Which excitation classes a density-matrix bound needs: BBr, (10e, 8o)

The bond length is set to 1.89 Å. H is the Coulomb Hamiltonian of 10 electrons in the 8 natural orbitals of a ¹A₁ CASSCF/cc-pVDZ solution, with 15 inner orbitals (8 a₁, 1 a₂, 3 b₁, 3 b₂) kept full. This finite model is defined by its integrals in double precision, and its lower bounds say nothing about the continuum.

Orbitals (C2v labels; main atomic weights):
1 (a₁): Br 4sσ
2 (b₁), 3 (b₂): Br 4pπ
4 (a₁): σ; Br 4p 71%, B 2p 17%
5 (a₁): σ on B; B 2s 77%, B 2p 21%
6 (b₁), 7 (b₂): B 2pπ
8 (a₁): σ*; B 2p 45%, Br 4p 25%, non-valence 16%

The determinant Φ with occupations |22222000⟩ lies at −2597.0078 hartree. E is H's lowest singlet eigenvalue, in millihartree (mEh) from there, and −E will be called the correlation energy. If operators are sorted by whether each index is filled or empty in Φ, which classes tighten the lower bound?

Energy bounds are rounded outwards (lower ones down, upper ones up). The gaps and percentages that follow come from the printed numbers.

⟨H⟩ is linear in the one- and two-electron density matrices (the moments), so its minimum under conditions that every state obeys is a lower bound, here certified in interval arithmetic. The minimizing moments are called the optimum. With annihilators a, occupations n = a†a and their total N, ⟨B†B⟩ ≥ 0 for any linear combination B of monomials aa (D), a†a† (Q) or a†a (G). For aaa (T1) or a†aa (T2), the three-electron terms cancel in ⟨B†B + BB†⟩ ≥ 0. The moments are spin-invariant, and obey the sum rules ⟨X(N − 10)⟩ = ⟨XS_z⟩ = 0 for X = 1 or a†a.

Full CI (328 ¹A₁ functions) gives a state Ψ with the leading weights |22222000⟩ 0.916, |22220200⟩ 0.030, |22220020⟩ 0.030, |22202002⟩ 0.0052, |21212101⟩ 0.0042, |22112011⟩ 0.0042 and occupations 1.999, 1.989, 1.989, 1.978, 1.874, 0.072, 0.072, 0.027. Ψ proves E ≤ −62.6366 and is numerically exact, so a lower bound's gap to that is its own slack. DQG gives E ≥ −67.89 in 0.2 s, a gap of 5.2534 mEh, or 8.4% of the correlation energy.

Write o for an annihilator on the filled orbitals 1, 2, 3, 4 and 5, and v for one on the empty 6, 7 and 8. The column Φ has ⟨B†B⟩, or ⟨B†B + BB†⟩, in Φ for a monomial B on distinct spin orbitals. Moments are uncertified. Barring one class of monomials from the B of DQG gives:
class | monomials | Φ | E ≥ without it | factor on the gap
oo (D) | C(10,2) = 45 | 1 | −70.05 | ×1.41
ov (D) | 10×6 = 60 | 0 | −67.95 | ×1.01
vv (D) | C(6,2) = 15 | 0 | −70.06 | ×1.41
o†o† (Q) | C(10,2) = 45 | 0 | −81.90 | ×3.67
o†v† (Q) | 10×6 = 60 | 0 | −72.32 | ×1.84
v†v† (Q) | C(6,2) = 15 | 1 | −76.85 | ×2.71
o†o (G) | 10×10 = 100 | 0 | −103.6 | ×7.80
o†v (G) | 10×6 = 60 | 0 | −186.8 | ×23.6
v†o (G) | 6×10 = 60 | 1 | −148.9 | ×16.4
v†v (G) | 6×6 = 36 | 0 | −87.0 | ×4.64

Without vv, the optimum violates D, for example on orbitals 5 [σ on B] and 6, 7 [B 2pπ]. Take B₁ = a₅↓a₅↑, B₂ = a₆↓a₆↑ and B₃ = a₇↓a₇↑.
rounded mean of | Ψ | optimum
B₁†B₁ = n₅↑n₅↓ | 0.935 | 0.919
B₂†B₂ = n₆↑n₆↓ | 0.032 | 0.022
B₃†B₃ = n₇↑n₇↓ | 0.032 | 0.022
B₁†B₂ = a†₅↑a†₅↓a₆↓a₆↑ | −0.167 | −0.185
B₁†B₃ = a†₅↑a†₅↓a₇↓a₇↑ | −0.167 | −0.185
B₂†B₃ = a†₆↑a†₆↓a₇↓a₇↑ | 0.030 | −0.020
For B = B₁ + 2B₂ + 2B₃, the last column gives ⟨B†B⟩ = 0.919 + 4×0.022 + 4×0.022 − 4×0.185 − 4×0.185 − 8×0.020 = −0.545, against 0.095 in Ψ.

Without o†o†, the optimum violates Q, for example on orbitals 2, 3 [Br 4pπ]. Take B₁ = a†₃↑a†₃↓ and B₂ = a†₂↑a†₂↓.
rounded mean of | Ψ | optimum
B₁†B₁ = (1−n₃↑)(1−n₃↓) = 1 − n₃↑ − n₃↓ + n₃↑n₃↓ | 0.001 | −0.006
B₂†B₂ = (1−n₂↑)(1−n₂↓) = 1 − n₂↑ − n₂↓ + n₂↑n₂↓ | 0.001 | −0.006
B₁†B₂ = a₃↓a₃↑a†₂↑a†₂↓ = a†₂↑a†₂↓a₃↓a₃↑ | 0.000 | −0.014
The last column's −0.006 for B₁ is already impossible, and the cross term makes it worse. For B = B₁ + B₂, ⟨B†B⟩ = −0.006 − 0.006 − 2×0.014 = −0.040, against 0.002 in Ψ.

Without o†v, the optimum violates G, for example on orbitals 2 [Br 4pπ], 4 [σ], 6 [B 2pπ] and 8 [σ*]. Take B₁ = a†₆↑a₂↑, B₂ = a†₄↑a₈↑ and B₃ = a†₄↓a₈↓.
rounded mean of | Ψ | optimum
B₁†B₁ = n₂↑(1−n₆↑) = n₂↑ − n₂↑n₆↑ | 0.964 | 0.882
B₂†B₂ = (1−n₄↑)n₈↑ = n₈↑ − n₄↑n₈↑ | 0.011 | 0.039
B₃†B₃ = (1−n₄↓)n₈↓ = n₈↓ − n₄↓n₈↓ | 0.011 | 0.039
B₁†B₂ = a†₂↑a₆↑a†₄↑a₈↑ = a†₂↑a†₄↑a₈↑a₆↑ | 0.031 | 0.157
B₁†B₃ = a†₂↑a₆↑a†₄↓a₈↓ = a†₂↑a†₄↓a₈↓a₆↑ | 0.034 | 0.156
B₂†B₃ = a†₈↑a₄↑a†₄↓a₈↓ = −a†₄↓a†₈↑a₈↓a₄↑ | 0.005 | −0.001
For B = B₁ − 3B₂ − 3B₃, the last column gives ⟨B†B⟩ = 0.882 + 9×0.039 + 9×0.039 − 6×0.157 − 6×0.156 − 18×0.001 = −0.312, against 0.862 in Ψ.

Now add one three-index class to DQG. An eigenvalue is the least value of a condition's mean square over B with coefficients of norm 1, here at the DQG optimum (– if above −10⁻⁵).
class | monomials | Φ | eigenvalue | E ≥ | gap closed
ooo (T1) | C(10,3) = 120 | 1 | – | −67.89 | 0%
oov (T1) | C(10,2)×6 = 270 | 0 | −0.0022 | −67.48 | 7.8%
ovv (T1) | 10×C(6,2) = 150 | 0 | −0.0035 | −67.16 | 14%
vvv (T1) | C(6,3) = 20 | 1 | – | −67.89 | 0%
o†oo (T2) | 10×C(10,2) = 450 | 0 | −0.00080 | −67.75 | 2.7%
o†ov (T2) | 10×10×6 = 600 | 0 | −0.0025 | −67.48 | 7.8%
o†vv (T2) | 10×C(6,2) = 150 | 1 | – | −67.89 | 0%
v†oo (T2) | 6×C(10,2) = 270 | 1 | – | −67.89 | 0%
v†ov (T2) | 6×10×6 = 360 | 0 | −0.0020 | −66.82 | 20%
v†vv (T2) | 6×C(6,2) = 90 | 0 | – | −67.89 | 0%

Within v†ov, the DQG optimum violates T2, for example on orbitals 4 [σ], 5 [σ on B] and 8 [σ*]. Take B₁ = a†₈↓a₈↑a₅↑ and B₂ = a†₈↓a₈↑a₄↑ (braces are anticommutators).
rounded mean of | Ψ | DQG
{B₁†, B₁} = n₅↑n₈↑(1−n₈↓) + (1−n₅↑)(1−n₈↑)n₈↓ = n₈↓ + n₅↑n₈↑ − n₅↑n₈↓ − n₈↑n₈↓ | 0.0047 | 0.0028
{B₂†, B₂} = n₄↑n₈↑(1−n₈↓) + (1−n₄↑)(1−n₈↑)n₈↓ | 0.0015 | 0.0012
{B₁†, B₂} = [n₈↑(1−n₈↓) − (1−n₈↑)n₈↓]a†₅↑a₄↑ = (n₈↑ − n₈↓)a†₅↑a₄↑ | 0.0024 | 0.0035
In the last column the cross term's size exceeds the Cauchy–Schwarz limit √(0.0028×0.0012) = 0.0018. For B = B₁ − B₂, ⟨B†B + BB†⟩ = 0.0028 + 0.0012 − 2×0.0035 = −0.0030, against 0.0014 in Ψ. Alone, this 2×2 block gives E ≥ −67.64, closing 4.8% of the gap.

Two classes in the same B also bring their cross terms. The best six of the 21 pairs within T1 or T2:
pair | their separate shares | E ≥ | gap closed
o†ov with v†oo | 7.8% and 0% | −65.90 | 38%
o†ov with v†ov | 7.8% and 20% | −66.15 | 33%
o†ov with v†vv | 7.8% and 0% | −66.18 | 33%
o†oo with v†ov | 2.7% and 20% | −66.21 | 32%
ooo with ovv | 0% and 14% | −66.30 | 30%
o†oo with o†vv | 2.7% and 0% | −66.30 | 30%

Across o†ov and v†oo, the DQG optimum violates T2, for example on orbitals 2 [Br 4pπ], 5 [σ on B] and 6 [B 2pπ]. Take B₁ = a†₆↓a₅↑a₂↑ and B₂ = a†₅↓a₆↑a₂↑.
rounded mean of | Ψ | DQG
{B₁†, B₁} = n₂↑n₅↑(1−n₆↓) + (1−n₂↑)(1−n₅↑)n₆↓ = n₆↓ + n₂↑n₅↑ − n₂↑n₆↓ − n₅↑n₆↓ | 0.9284 | 0.9227
{B₂†, B₂} = n₂↑(1−n₅↓)n₆↑ + (1−n₂↑)n₅↓(1−n₆↑) | 0.0306 | 0.0350
{B₁†, B₂} = −[n₂↑ + (1−n₂↑)]a†₅↑a†₅↓a₆↓a₆↑ = −a†₅↑a†₅↓a₆↓a₆↑ | 0.1672 | 0.1842
In the last column the cross term's size exceeds the Cauchy–Schwarz limit √(0.9227×0.0350) = 0.1797. For B = B₁ − 5B₂, ⟨B†B + BB†⟩ = 0.9227 + 25×0.0350 − 10×0.1842 = −0.0443, against 0.0214 in Ψ. Alone, this 2×2 block gives E ≥ −67.87, closing 0.4% of the gap.

Across o†ov and v†ov, the DQG optimum violates T2, for example on orbitals 4 [σ], 5 [σ on B] and 8 [σ*]. Take B₁ = a†₈↓a₈↑a₄↑, B₂ = a†₅↓a₈↑a₅↑ and B₃ = a†₄↓a₈↑a₄↑.
rounded mean of | Ψ | DQG
{B₁†, B₁} = n₄↑n₈↑(1−n₈↓) + (1−n₄↑)(1−n₈↑)n₈↓ = n₈↓ + n₄↑n₈↑ − n₄↑n₈↓ − n₈↑n₈↓ | 0.0015 | 0.0012
{B₂†, B₂} = n₅↑(1−n₅↓)n₈↑ + (1−n₅↑)n₅↓(1−n₈↑) | 0.0004 | 0.0006
{B₃†, B₃} = n₄↑(1−n₄↓)n₈↑ + (1−n₄↑)n₄↓(1−n₈↑) | 0.0005 | 0.0003
{B₁†, B₂} = −[n₈↑ + (1−n₈↑)]a†₄↑a†₅↓a₈↓a₅↑ = −a†₄↑a†₅↓a₈↓a₅↑ | 0.0003 | 0.0010
{B₁†, B₃} = −[n₄↑n₈↑ − (1−n₄↑)(1−n₈↑)]a†₄↓a₈↓ = (1 − n₄↑ − n₈↑)a†₄↓a₈↓ | −0.0003 | −0.0008
{B₂†, B₃} = [n₈↑ + (1−n₈↑)]a†₄↓a†₅↑a₅↓a₄↑ = a†₄↓a†₅↑a₅↓a₄↑ | −0.0004 | 0.0004
For B = B₁ − B₂ + B₃, the last column gives ⟨B†B + BB†⟩ = 0.0012 + 0.0006 + 0.0003 − 2×0.0010 − 2×0.0008 − 2×0.0004 = −0.0023, against 0.0020 in Ψ. Alone, this 3×3 block gives E ≥ −67.86, closing 0.6% of the gap.

From the best pair, classes are added according to the eigenvalue that they expose at the last optimum.
added | eigenvalue | spin-adapted operators | E ≥ | gap over −E | DQG gap closed | seconds
o†ov, v†oo | −0.0053 | 330 | −65.90 | 5.2% | 38% | 0.3
v†vv | −0.0032 | 366 | −64.77 | 3.4% | 59% | 0.3
o†oo | −0.0019 | 541 | −63.932 | 2.1% | 75% | 0.9
v†ov | −0.0018 | 676 | −63.208 | 0.91% | 89% | 1.4
o†vv | −0.00085 | 736 | −62.8157 | 0.29% | 97% | 1.7
ooo, oov, ovv, vvv | not calculated | 960 | −62.8156 | 0.29% | 97% | 1.8

With 34% of the operators, o†ov and v†oo bring 39% of what all of T1 and T2 bring.